When does a Dirac level dive? Critical couplings of the softened Coulomb field 50 ln(1 + 1/(50r)) in two dimensions

In the continuum in two dimensions (ħ = c = 1, unit mass), the radial Dirac equations are G′ + κG/r = (1 + E − V)F and F′ − κF/r = (1 − E + V)G. Here V = −ζf, with f = 50 ln(1 + 1/(50r)). For κ = −1/2, 1/2 and −3/2, bound the ζ at which the lowest level reaches the lower continuum, E = −1. Errors are relative to that ζ.

Bounds are rounded outwards (lower ones down, upper ones up). Errors come from the printed numbers.

At E = −1, eliminating F leaves the form ∫[(G′ + κG/r)²/(ζf) + (2 − ζf)G²] dr, which is positive until the level dives. Completing the square with any y(r) gives ζ ≥ inf L, where L = (2 + y′ − 2κy/r)/((1 + y²)f). Setting the form to zero for a trial G, with averages in G², gives ζ ≤ (1 + √(1 + PK))/P, with P = ⟨f⟩ and K = ⟨(G′/G + κ/r)²/f⟩. From a simple start, and with coefficients from convex optimization, each step adds the term that does best and can be rounded and proved in interval arithmetic, with near ties going to the shorter formula. A few of the others, picked by rank, are compared with it, using unrounded and uncertified optima. The tables give L at a few radii, the lower bound's error, and the time to round and prove it. Errors are measured from the middle of a validated node count's interval.

Take κ = −1/2.
1. With y = 0.9, L = (2 + 0.9/r)/(1.81f) ≥ 0.652, tightest at r ≈ 0.064.
2. Adding ln(1 + 100r) removes 88% of the error. That gain would be 86% as large with r/(0.2 + r) and 49% with r/√(0.0025 + r²). With y = 0.1 + 0.34 ln(1 + 100r), y′ + y/r = 0.1/r + 0.34 ln(1 + 100r)/r + 34/(1 + 100r) and L ≥ 0.847, tightest at r ≈ 0.0052 and 0.14.
3. Adding r/(0.05 + r) removes 75% of the error. That gain would be 93% as large with √r and 31% with 1/(0.2 + r). With y = 0.07 + 0.57 ln(1 + 100r) − 0.753r/(0.05 + r), y′ + y/r = 0.07/r + 0.57 ln(1 + 100r)/r + 57/(1 + 100r) − 30.12(1 + 10r)/(1 + 20r)² and L ≥ 0.8666, tightest at r ≈ 0.049 and 0.30.
A node count gives 0.87310 < ζ < 0.87311.
step | L(0.003) | L(0.022) | L(0.084) | L(0.29) | L(1) | error | time
1 | 1.638 | 0.733 | 0.658 | 0.846 | 1.618 | 25% | 10 ms
2 | 0.865 | 0.873 | 0.853 | 0.868 | 1.069 | 3.0% | 60 ms
3 | 0.8704 | 0.8741 | 0.8689 | 0.8667 | 0.9239 | 0.75% | 0.2 s
G = √r e^(−6.7r) has P ≈ 10.4222 and K = ⟨6.7²/f⟩ ≈ 7.13338, so ζ ≤ 0.929 (6.4%). G = √r e^(−4.3√r) has P ≈ 8.92653 and K = ⟨(2.15/√r)²/f⟩ ≈ 5.12611, so ζ ≤ 0.8781 (0.57%).

Take κ = 1/2.
1. With y = −0.9, L = (2 + 0.9/r)/(1.81f) ≥ 0.65, tightest at r ≈ 0.064.
2. Adding ln(1 + 200r) removes 79% of the error. That gain would be 98% as large with 1/√r. With y = −2 + 0.518 ln(1 + 200r), y′ − y/r = 2/r + 0.518(200/(1 + 200r) − ln(1 + 200r)/r) and L ≥ 0.983, tightest at r ≈ 0.027 and 0.40.
3. Adding r/(0.000004 + r²) removes 69% of the error. That gain would be 96% as large with r/(0.002 + r). With y = −1.73 + 0.439 ln(1 + 200r) − 0.009r/(0.000004 + r²), y′ − y/r = 1.73/r + 87.8/(1 + 200r) − 0.439 ln(1 + 200r)/r + 0.018r²/(0.000004 + r²)² and L ≥ 1.044, tightest at r ≈ 0.028 and 0.24.
A node count gives 1.07086 < ζ < 1.07087.
step | L(0.002) | L(0.015) | L(0.056) | L(0.2) | L(0.9) | error | time
1 | 2.08 | 0.81 | 0.65 | 0.75 | 1.51 | 39% | 10 ms
2 | 1.903 | 1.012 | 1.010 | 1.024 | 1.108 | 8.2% | 50 ms
3 | 1.053 | 1.057 | 1.054 | 1.046 | 1.332 | 2.5% | 0.2 s
G = r^(3/2) e^(−13r) has P ≈ 7.77120 and K = ⟨(2/r − 13)²/f⟩ ≈ 10.2113, so ζ ≤ 1.29 (20%). G = r^(3/2) e^(−9.7r^(1/3)) has P ≈ 6.38210 and K = ⟨(2/r − 97/(30r^(2/3)))²/f⟩ ≈ 5.20179, so ζ ≤ 1.0730 (0.20%).

Take κ = −3/2.
1. With y = 0.9, L = (2 + 2.7/r)/(1.81f) ≥ 1.75, tightest at r ≈ 0.11.
2. Adding ln(1 + 50r) removes 94% of the error. That gain would be 93% as large with r/(0.2 + r). With y = 0.25 + 0.334 ln(1 + 50r), y′ + 3y/r = 0.75/r + 1.002 ln(1 + 50r)/r + 16.7/(1 + 50r) and L ≥ 1.9222, tightest at r ≈ 0.032 and 0.22.
3. Adding e^(−10r) removes 72% of the error. That gain would be 88% as large with r e^(−5r). With y = 0.04 + 0.4158 ln(1 + 50r) + 0.181e^(−10r), y′ + 3y/r = 0.12/r + 1.2474 ln(1 + 50r)/r + 20.79/(1 + 50r) + 0.181(3/r − 10)e^(−10r) and L ≥ 1.9295, tightest at r ≈ 0.034, 0.11 and 0.41.
A node count gives 1.93227 < ζ < 1.93228.
step | L(0.02) | L(0.051) | L(0.13) | L(0.31) | L(0.9) | error | time
1 | 2.18 | 1.83 | 1.76 | 1.89 | 2.51 | 9.4% | 10 ms
2 | 1.9342 | 1.9261 | 1.9265 | 1.9258 | 2.034 | 0.52% | 70 ms
3 | 1.9371 | 1.9304 | 1.9296 | 1.9304 | 1.9603 | 0.14% | 0.2 s
G = r^(3/2) e^(−12r) has P ≈ 7.22631 and K = ⟨12²/f⟩ ≈ 25.4053, so ζ ≤ 2.019 (4.5%). G = r² e^(−13r^(1/3)) has P ≈ 7.04619 and K = ⟨(0.5/r − 13/(3r^(2/3)))²/f⟩ ≈ 22.4951, so ζ ≤ 1.9344 (0.11%).

The local and trial bounds alone prove that κ = −1/2 dives before κ = 1/2, and prove that κ = 1/2 dives before κ = −3/2.